The terms of spin 2 of g¹² with a reversed quadrupole force: a test of Hund's first rule by pair counting

Twelve electrons occupy the 18 states of one l = 4 shell, without spin–orbit coupling. With n_λ the number of pairs of orbital angular momentum λ,
H = 79 n₀ − 100 n₁ − 46 n₂ − 53 n₃ + 23 n₄ + 31 n₅ + 72 n₆ − 2 n₇ − 38 n₈,
scaled and rounded from Coulomb repulsion on a sphere's surface, with the monopole part dropped and the quadrupole part reversed. Bound E, the lowest of the 82 terms of spin 2, and compare it with the term that Hund's rules pick.

Bounds are rounded outwards (lower ones down, upper ones up), the certificate's collected terms down, and the distance to Hund's term down. Gaps and percentages come from the printed numbers.

Hund's term ⁷M occurs once and contains the determinant with m = 4, …, −4 up and m = 4, 3, 2 down. That has n₀ = 1/3, n₁ = 4, n₂ = 5/3, n₃ = 28/3, n₄ = 3, n₅ = 599/39, n₆ = 13/3, n₇ = 290/13 and n₈ = 17/3, so E(⁷M) ≈ −347.82. Likewise m = 4, 3, 2, 1, 0, −1, −2, −3 up and m = 4, 3, 2, 1 down is a ⁵T state with n₀ = 1/3, n₁ = 10/3, n₂ = 5/3, n₃ = 820/99, n₄ ≈ 3.10, n₅ ≈ 14.37, n₆ = 59/11, n₇ ≈ 22.02 and n₈ = 98/13, so, from the unrounded numbers, E ≤ −250.3.

Minimizing ⟨H⟩ over mean n_λ ≥ 0, under conditions that every state obeys, bounds E from below. Of the 66 pairs, spin 2 makes Y = n₁ + n₃ + n₅ + n₇ = S(S + 1)/2 + 3·12·10/8 = 48 triplets. So E ≥ −5628.0, at n₁ = 48 and n₂ = 18. The squares of the charge and spin multipoles of rank k ≤ 8 can't be negative: G_k = 12 + 2 Σ R_k n_λ ≥ 0 and G′_k = 36 + 2 (Σ_(λ odd) − 3 Σ_(λ even)) R_k n_λ ≥ 0, with the 6j symbol R_k = 9(−1)^λ{4 4 λ; 4 4 k}. The six holes form pairs too. In a channel of w = 2λ + 1 (singlet) or 3(2λ + 1) (triplet) states, reordering the operators counts h_λ = n_λ + w(1 − 2·12/18) ≥ 0 of them, so n₀ ≥ 1/3, n₁ ≥ 3, n₂ ≥ 5/3, n₃ ≥ 7, n₄ ≥ 3, n₅ ≥ 11, n₆ ≥ 13/3, n₇ ≥ 15 and n₈ ≥ 17/3. With v particles unpaired (the seniority), the quasi-spin Casimir gives n₀ = (12 − v)(8 − v)/36. The levels divide into 12 with v = 4 and 70 with v = 6, so n₀ ≤ 8/9.

Each step imposes the violated condition that raises the bound most. Only the closest runners-up are named, and bounds come from the unrounded minima.
1. G₈ = 12 + (24310 n₀ − 19448 n₁ + 12376 n₂ − 6188 n₃ + 2380 n₄ − 680 n₅ + 136 n₆ − 17 n₇ + n₈)/12155 is −46.5 there. Imposing G₈ ≥ 0 gives E ≥ −3625.8, at n₁ = 27/5, n₂ = 18 and n₃ = 213/5. In its place, G₁ (which was −110) would give −3654.7, G′₈ (which was −96) would give −3726.1 and n₇ ≥ 15 would give −4158.0.
2. G₁ = 12 − (20 n₀ + 19 n₁ + 17 n₂ + 14 n₃ + 10 n₄ + 5 n₅ − n₆ − 8 n₇ − 16 n₈)/10 is −88.5 there. Imposing G₁ ≥ 0 gives E ≥ −2371.9, at n₂ ≈ 3.56, n₃ ≈ 30.65, n₇ ≈ 17.35 and n₈ ≈ 14.44. In its place, G′₈ (which was −49) would give −2628.6, n₅ ≥ 11 would give −2916.6 and n₆ ≥ 13/3 would give −2926.5.
3. Imposing n₅ ≥ 11 gives E ≥ −1781.3, at n₂ ≈ 2.05, n₃ ≈ 26.43, n₅ = 11, n₇ ≈ 10.57 and n₈ ≈ 15.95. In its place, n₆ ≥ 13/3 would give −1804.2.
4. Imposing n₆ ≥ 13/3 gives E ≥ −1213.6, at n₂ ≈ 1.18, n₃ ≈ 24.78, n₅ = 11, n₆ = 13/3, n₇ ≈ 12.22 and n₈ ≈ 12.49. In its place, G′₂ (which was −23) would give −1262.4.
5. Imposing n₄ ≥ 3 gives E ≥ −941.0, at n₁ ≈ 0.300, n₃ ≈ 22.63, n₄ = 3, n₅ = 11, n₆ = 13/3, n₇ ≈ 14.07 and n₈ = 32/3. In its place, n₀ ≥ 1/3 would give −1183.1.
6. Imposing n₀ ≥ 1/3 gives E ≥ −908.4, at n₀ = 1/3, n₁ ≈ 1.27, n₃ ≈ 20.90, n₄ = 3, n₅ = 11, n₆ = 13/3, n₇ ≈ 14.83 and n₈ = 31/3. In its place, G₄ (which was −10) would give −929.5.
7. G′₁ = 36 + (60 n₀ − 19 n₁ + 51 n₂ − 14 n₃ + 30 n₄ − 5 n₅ − 3 n₆ + 8 n₇ − 48 n₈)/10 is −29.2 there. Imposing G′₁ ≥ 0 gives E ≥ −899.8, at n₀ = 1/3, n₁ ≈ 5.30, n₂ = 73/33, n₃ ≈ 12.63, n₄ = 3, n₅ = 11, n₆ = 13/3, n₇ ≈ 19.07 and n₈ = 268/33. In its place, G₄ (which was −7.4) would give −899.9.
Now all 26 hold. For a certificate, subtract the conditions with rounded multipliers, collect terms, and give all 66 pairs the lowest coefficient:
H ≥ H − 36.297 G₈ − 14.51 G₁ − 54.227 h₅ − 130.03 h₆ − 89.314 h₄ − 93.449 h₀ − 0.29573 G′₁ − 46.005 (Y − 48)
≥ 3046.961 − 59.798 n₀ − 59.799 n₁ − 59.799 n₂ − 59.799 n₃ − 59.799 n₄ − 59.799 n₅ − 59.799 n₆ − 59.799 n₇ − 59.800 n₈
≥ 3046.961 − 66·59.800 ≥ −899.9. The unrounded certificate, which isn't printed, proves the stronger −899.8.

The best S = 2 vector in 90 determinants, with n_λ ≈ 0.37, 5.12, 2.51, 9.88, 3.46, 13.81, 4.53, 19.19, 7.14, gives E ≤ −597.3. Its excess of 302.6 over −899.9 comes from the certificate's terms (multiplier times value in the unrounded state), led by 54.227·2.81 for h₅ (50%), 36.297·2.00 for G₈ (24%), 89.314·0.460 for h₄ (14%) and 130.03·0.198 for h₆ (9%). The linear program (6 ms) leaves a gap of 121% of 249.4, that vector's distance to ⁷M. For O cubic in the fermion operators, O†O + OO† ≥ 0 has no three-body part. These T1 and T2 conditions (0.1 s) raise the bound to −770.0 (gap 69%).
So −422.2 ≤ E − E(⁷M) ≤ −249.4, with the lower bound from the run with T1 and T2, whose own certificate isn't printed. The trial state proves that ⁷M isn't the ground term.

Lower and upper bounds on the lowest term of each spin, measured from ⁷M:
S | how many | linear program | + T1, T2 | at most
3 | 8 | −289.6 | −210.1 | −163.1
2 | 82 | −552.0 | −422.2 | −249.4
1 | 238 | −644.0 | −535.3 | −454.8
0 | 172 | −679.2 | −557.1 | −410.6
These bounds leave S = 1 or 0 open for the ground state.